The best shape of cluster for the Hubbard model on the triangular tube at n = 1

Spin-½ electrons move on an infinite one-dimensional lattice with sites A, B and C in each cell. Each cell's bonds, with the far end's cell offset in brackets, are of two types:
  α (legs): A–A(1), B–B(1), C–C(1)
  β (rungs): A–B, A–C, B–C
Each site has four bonds.

  H = −Σ_bonds t T_ij + Σ_sites U d_i,

with T_ij = Σ_σ (c†_iσ c_jσ + h.c.), n_i = n_i↑ + n_i↓ and d_i = n_i↑ n_i↓. Here t = 1 and U = 5. There is n = 1 electron per site, and e is the ground-state energy per site.

Which of these clusters of six sites gives the highest lower bound on e? Sites are named by position, so B1 is site B of cell 1.
  (a) A0 B0 A1 A2 A3 A4
  (b) A0 B0 A1 A2 A3 B3
  (c) A0 A1 B1 A2 C2 A3
  (d) A0 B0 A1 C1 A2 B2
  (e) A0 A1 B1 C1 B2 B3
  (f) A0 A1 B1 C1 A2 A3
  (g) A0 B0 A1 B1 C1 A2
  (h) A0 B0 A1 B1 C1 C2
  (i) A0 B0 C0 A1 B1 C1

Bounds are rounded outwards (lower ones down, upper ones up), and a tiny safety margin can shift even round values. Gaps come from the printed numbers.

Averaging a ground state over the lattice's symmetries keeps its energy and gives equivalent terms equal means. All sites are equivalent. So if a cluster operator h has the same total coefficient, for each type of term, as one cell of H − μ Σ n_i, then 3e − 3μ = ⟨h⟩, which is at least the lowest level λ of h over all sectors of particle number and Sᶻ. Each bound has its own best μ, and a cluster's means refer to a mixture of the lowest states of h with the right density. A cell has three α bonds and three β bonds, so with the sites numbered as listed, equal weights are:
cluster | bonds | shape | weight of a bond (α, β) | of a site
(a) | α 13 34 45 56, β 12 | path | 3/4, 3 | 1/2
(b) | α 13 34 45, β 12 56 | path | 1, 3/2 | 1/2
(c) | α 12 24 46, β 23 45 | tree | 1, 3/2 | 1/2
(d) | α 13 35, β 12 34 56 | tree | 3/2, 1 | 1/2
(e) | α 12 35 56, β 23 24 34 | triangle, three dangling sites | 1, 1 | 1/2
(f) | α 12 25 56, β 23 24 34 | triangle, three dangling sites | 1, 1 | 1/2
(g) | α 13 24 36, β 12 34 35 45 | triangle, 4-ring, one dangling site | 1, 3/4 | 1/2
(h) | α 13 24 56, β 12 34 35 45 | triangle, 4-ring, one dangling site | 1, 3/4 | 1/2
(i) | α 14 25 36, β 12 13 23 45 46 56 | two triangles, three 4-rings | 1, 1/2 | 1/2

Upper bounds come from trial states. Uncorrelated sites, filled at random so as to minimize just the on-site terms, have energy 0. A Hartree–Fock state in a doubled cell (local spins up to 0.40, hardly any net spin) gives e ≤ −0.6077. Matrix-product states of bond dimension 16, 40 and 100 give e ≤ −0.6016, −0.6513 and −0.6743. A gap is the distance from a lower bound to −0.6743, relative to the energy 0.6743 gained over the uncorrelated sites.

Each bound is at its best μ. N lists the particle numbers in one optimal mixture, with uncertified probabilities.
cluster | equal weights | optimized weights | gap | N | seconds
(a) | −2.2197 | −1.7960 | 166% | 5 (0.100), 6 (0.799), 7 (0.100), others (0.001) | 2
(b) | −1.9179 | −1.7905 | 166% | 6 | 0.4
(c) | −1.6767 | −1.4576 | 116% | 6 | 0.6
(d) | −1.6540 | −1.4748 | 119% | 5 (0.07), 6 (0.86), 7 (0.07) | 0.6
(e) | −1.4501 | −1.2694 | 88% | 6 | 0.9
(f) | −1.4392 | −1.0702 | 59% | 5 (0.014), 6 (0.973), 7 (0.013) | 1
(g) | −1.2412 | −1.0483 | 55% | 6 | 1
(h) | −1.2844 | −1.2119 | 80% | 5 (0.03), 6 (0.94), 7 (0.03) | 0.7
(i) | −1.1512 | −1.1512 | 71% | 6 | 0.3

Cluster (g) is best after optimization, while with equal weights (i) is best. More bonds do not settle it: (i) has 9, against 7 in (g). Reweighting helps (a) most, by 0.4237.

The weights of (a), at μ = 2.5, round to
  h = −2.52 T_13 − 0.34 T_34 − 0.14 T_45 − 3 T_12 + 10.88 d_1 + 2.15 d_2 + 1.57 d_3 + 0.46 d_4 − 0.06 d_5 − 5.44 n_1 − 1.07 n_2 − 0.79 n_3 − 0.23 n_4 + 0.03 n_5.
With 0, 1, 2, … electrons the lowest levels are about 0.00, −7.71, −11.84, −12.50, −12.890, −12.890, −12.891, −12.891, −12.891, −12.51, −11.84, −7.71, 0.00. The proved minimum gives e ≥ [−12.8906 + 2.5 × 3]/3 ≥ −1.7969. A separate certificate, not shown, has less rounded coefficients, and its own minimum over all particle numbers gives −1.7960.

The weights of (f), at μ = 2.66, round to
  h = −1.44 T_12 − 1.5 T_25 − 0.06 T_56 − 2.72(T_23 + T_24)/2 − 0.28 T_34 + 0.81 d_1 + 11.46 d_2 + 1.56(d_3 + d_4)/2 + 1.21 d_5 − 0.04 d_6 − 0.34 n_1 − 5.87 n_2 − 1.27(n_3 + n_4)/2 − 0.52 n_5 + 0.02 n_6.
The levels are about 0.00, −7.11, −10.01, −10.62, −11.10, −11.190, −11.194, −11.188, −11.13, −10.76, −10.31, −7.78, −0.96. The proved minimum gives e ≥ [−11.1937 + 2.66 × 3]/3 ≥ −1.0713. A separate certificate with less rounded coefficients gives −1.0702.

For (g), at μ = 2.32, h is the sum over rows of the coefficient times the average of the operators.
operators | equal share | mean at equal shares (uncertified) | optimized coefficient, rounded
T_ij on α bonds, total −3:
  T_13 | 1/3 | 0.75 | −1.46
  T_24 | 1/3 | 0.98 | −0.46
  T_36 | 1/3 | 1.47 | −1.08
T_ij on β bonds, total −3:
  T_12 | 1/4 | 1.16 | −0.29
  T_34 | 1/4 | 0.43 | −1.36
  T_35 | 1/4 | 0.53 | −1.05
  T_45 | 1/4 | 1.25 | −0.3
d_i, total 15:
  d_1 | 1/6 | 0.14 | 1.22
  d_2 | 1/6 | 0.14 | 0.82
  d_3 | 1/6 | 0.16 | 9.23
  d_4 | 1/6 | 0.13 | 2.16
  d_5 | 1/6 | 0.11 | 0.69
  d_6 | 1/6 | 0.12 | 0.88
n_i, total −6.96:
  n_1 | 1/6 | 1.04 | −0.38
  n_2 | 1/6 | 1.01 | −0.23
  n_3 | 1/6 | 0.99 | −4.6
  n_4 | 1/6 | 0.98 | −1.1
  n_5 | 1/6 | 0.99 | −0.3
  n_6 | 1/6 | 0.99 | −0.35
The levels are about 0.00, −5.84, −8.63, −9.31, −9.72, −10.05, −10.106, −9.88, −9.37, −8.56, −7.48, −4.76, 1.08. The proved minimum gives e ≥ [−10.1063 + 2.32 × 3]/3 ≥ −1.0488. A separate certificate with less rounded coefficients gives −1.0483. Equal weights let ⟨T_45⟩ exceed ⟨T_34⟩ by 0.82, and the optimum brings both to about 0.75.

The gap 0.3740 of (g) splits among the terms of H by the difference of their uncertified means:
term | coefficient per site | mean in the bound | in the best trial state | part of the gap
T_ij on α bonds | −1 | 0.97874 | 0.66266 | 0.3161
T_ij on β bonds | −1 | 0.75203 | 0.48174 | 0.2703
d_i | 5 | 0.13650 | 0.09400 | −0.2125
These approximate parts add up to 0.3739.

Two shapes can share H, each adding its own λ. Pairing (g) with (i) gives −1.0024, and pairing it with (a), (b), (c), (d), (e), (f) or (h) gains nothing at this precision.

Result: −1.0024 ≤ e ≤ −0.6743, a gap of 49%. The lower bound comes from pairing (g) with (i), by a separate certificate that is not shown. The best mean-field energy found, −0.6077, is too high by 0.0666 to 0.3947.

With U set to zero, the optimized bounds become (a) −2.8094, (b) −2.8094, (c) −2.4495, (d) −2.4495, (e) −2.2611, (f) −2.0001, (g) −2.0001, (h) −2.0001 and (i) −2.0001, so now (f), (g), (h) and (i) tie for best.